The lowest P° level of three bosons on a centre of charge 6, by projecting the repulsion

Three identical spinless bosons of unit mass and charge −1 move around a fixed charge Z = 6. In the continuum and in atomic units, H = Σᵢ(pᵢ²/2 − 6/rᵢ) + Σᵢ<ⱼ 1/rᵢⱼ. The sector P° has L = 1 and odd parity, with multiplets at E₁ ≤ E₂ ≤ …. Enclose E₁.

Bounds and ranges are rounded outwards (lower ends down, upper ends up), with the blocks' levels rounded down. The shares kept and each step's gap come from the printed numbers.

Without repulsion the orbitals lie at −18/n², and P° begins with 1s²2p at −40.5; 1s²3p at −38. So E₁ ≥ −40.5. As Z → ∞ the lowest level becomes 1s²2p. The hydrogenic Slater integrals of 1s²2p, in units of Z, are F⁰ = 5/8 for 1s²; F⁰ = 59/243, G¹ = 112/2187 for 1s2p.

For a projector P on pair functions, Cauchy–Schwarz gives 1/r₁₂ ≥ P(P r₁₂ P)⁻¹P (Bazley). With a single function this replaces ⟨1/r₁₂⟩ by 1/⟨r₁₂⟩. At Z = 6 the three pairs of 1s²2p P° are:
pair | number | ⟨1/r₁₂⟩ | ⟨r₁₂⟩ | share kept
1s² S | 1 | F⁰ = 3.750 | 0.3646 | 73%
1s2p P° | 2 | F⁰ + G¹/3 = 1.559 | 0.8514 | 75%
Summed over pairs, that keeps 5.09 of a repulsion of 6.87.

Let P cover all pairs from 1s, 2p, so that a boson outside this set feels no repulsion. Lower all omitted orbitals of each l to the first of them, written for instance ≥3p (Fox). This comparison Hamiltonian splits into blocks. The inner block, with all three in the set, has two states, starting at −35.399. The others have infinitely degenerate levels. Here are the lowest few, one for each symmetry of the core, which is named by its largest component:
1s² S + ≥3p: −33.248 − 18/9 ≥ −35.248
1s2p P° + ≥2s: −21.326 − 18/4 ≥ −25.826
No such block undercuts −35.399, so E₁ ≥ −35.399.

Next we add hydrogenic shells or compact orbitals r^(l+j) exp(−12r), j = 0, 1, …, whose one-boson levels are also replaced by lower bounds. Compact (1,1) means one s and one p in all. At each step E₁ lies above the lesser of the two block columns, and below full CI in the same orbitals, all verified in interval arithmetic. Gaps are relative to 6.136, the best CI energy's rise above −40.5, and times leave out the integrals and the other moves.
step | added | states | inner block's lowest level | lowest other block | CI | gap | seconds | other moves tried, and their gaps
1 | 1s, 2p | 2 | −35.399 | S + ≥3p at −35.248 | −33.633 | 29% | 0.03 | –
2 | compact (1,1) | 12 | −34.850 | S + ≥3p at −34.701 | −33.742 | 18% | 0.01 | 3p: 20%
3 | 3p | 27 | −34.822 | S + ≥4p at −33.824 | −34.211 | 10% | 0.01 | compact (2,2,1): 12%
4 | compact (2,2,1) | 84 | −34.608 | S + ≥4p at −33.658 | −34.292 | 5.1% | 0.02 | 4p: 9.5%
5 | compact (3,3,2,1) | 241 | −34.517 | S + ≥4p at −33.609 | −34.328 | 3.1% | 0.09 | 4p: 4.7%; 3d: 5.0%
6 | compact (5,4,3,2) | 606 | −34.471 | S + ≥4p at −33.590 | −34.346 | 2.0% | 0.07 | 4p: 2.8%; 3d: 2.9%
7 | compact (7,6,5,4,3) | 2504 | −34.426 | S + ≥4p at −33.572 | −34.361 | 1.1% | 0.1 | 4p: 1.8%; 3d: 1.9%
8 | 4p | 2829 | −34.424 | S + ≥5p at −33.167 | −34.364 | 0.98% | 0.2 | 3d: 1.0%
9 | 3d | 3217 | −34.422 | S + ≥5p at −33.166 | −34.364 | 0.95% | 0.2 | 5p: 0.95%
Thus −34.422 ≤ E₁ ≤ −34.364, from step 9.

These diagnostics are uncertified, and use unrounded values. The last CI state's repulsion of 5.41 comes mainly from the pair symmetries below. The fourth column is the share that the projection misses in each step's own CI state. The last is how far the lowest inner level, whichever state that then is, falls if this symmetry's repulsion is dropped.
symmetry | pairs | repulsion | missed at steps 1–9 | fall
S | 1.00 | 3.44 | 27%, 6.4%, 6.4%, 3.0%, 2.1%, 1.7%, 1.2%, 1.2%, 1.2% | 3.56
P° | 2.00 | 1.97 | 25%, 15%, 5.7%, 3.2%, 1.8%, 1.2%, 0.51%, 0.51%, 0.39% | 2.53
In all 0.048 is missed, 84% of it in S pairs, against a last gap of 0.058. Traces aside, the CI state (in brackets, the inner block's) has 1.999 (1.999) s and 1.001 (1.001) p bosons, and in unscreened orbitals it includes 79% (79%) 1s²2p, 19% (18%) 1s²3p and 0.87% (0.74%) 1s²4p.

The P° continuum starts at the lowest S level of two bosons, which a separate calculation puts in [−32.407, −32.406]. So E₁ is bound by 1.957 to 2.016. With the inner block's next level in place of its lowest, the lower bound on E₂ first clears −34.364 at step 3, with −33.824, and reaches −33.335 at step 9, which proves E₂ − E₁ ≥ 1.029.

Beyond first order, Δ = E₁ + (9/8)Z² − 1.14474Z lies in [−0.791, −0.732]. Projection and CI at other charges give:
Z = 4 (1s, 2p–4p, 3d–4d + 25 compact): E₁ in [−14.173, −14.145], Δ in [−0.752, −0.723]
Z = 10 (1s, 2p–5p + 25 compact): E₁ in [−101.905, −101.792], Δ in [−0.853, −0.739]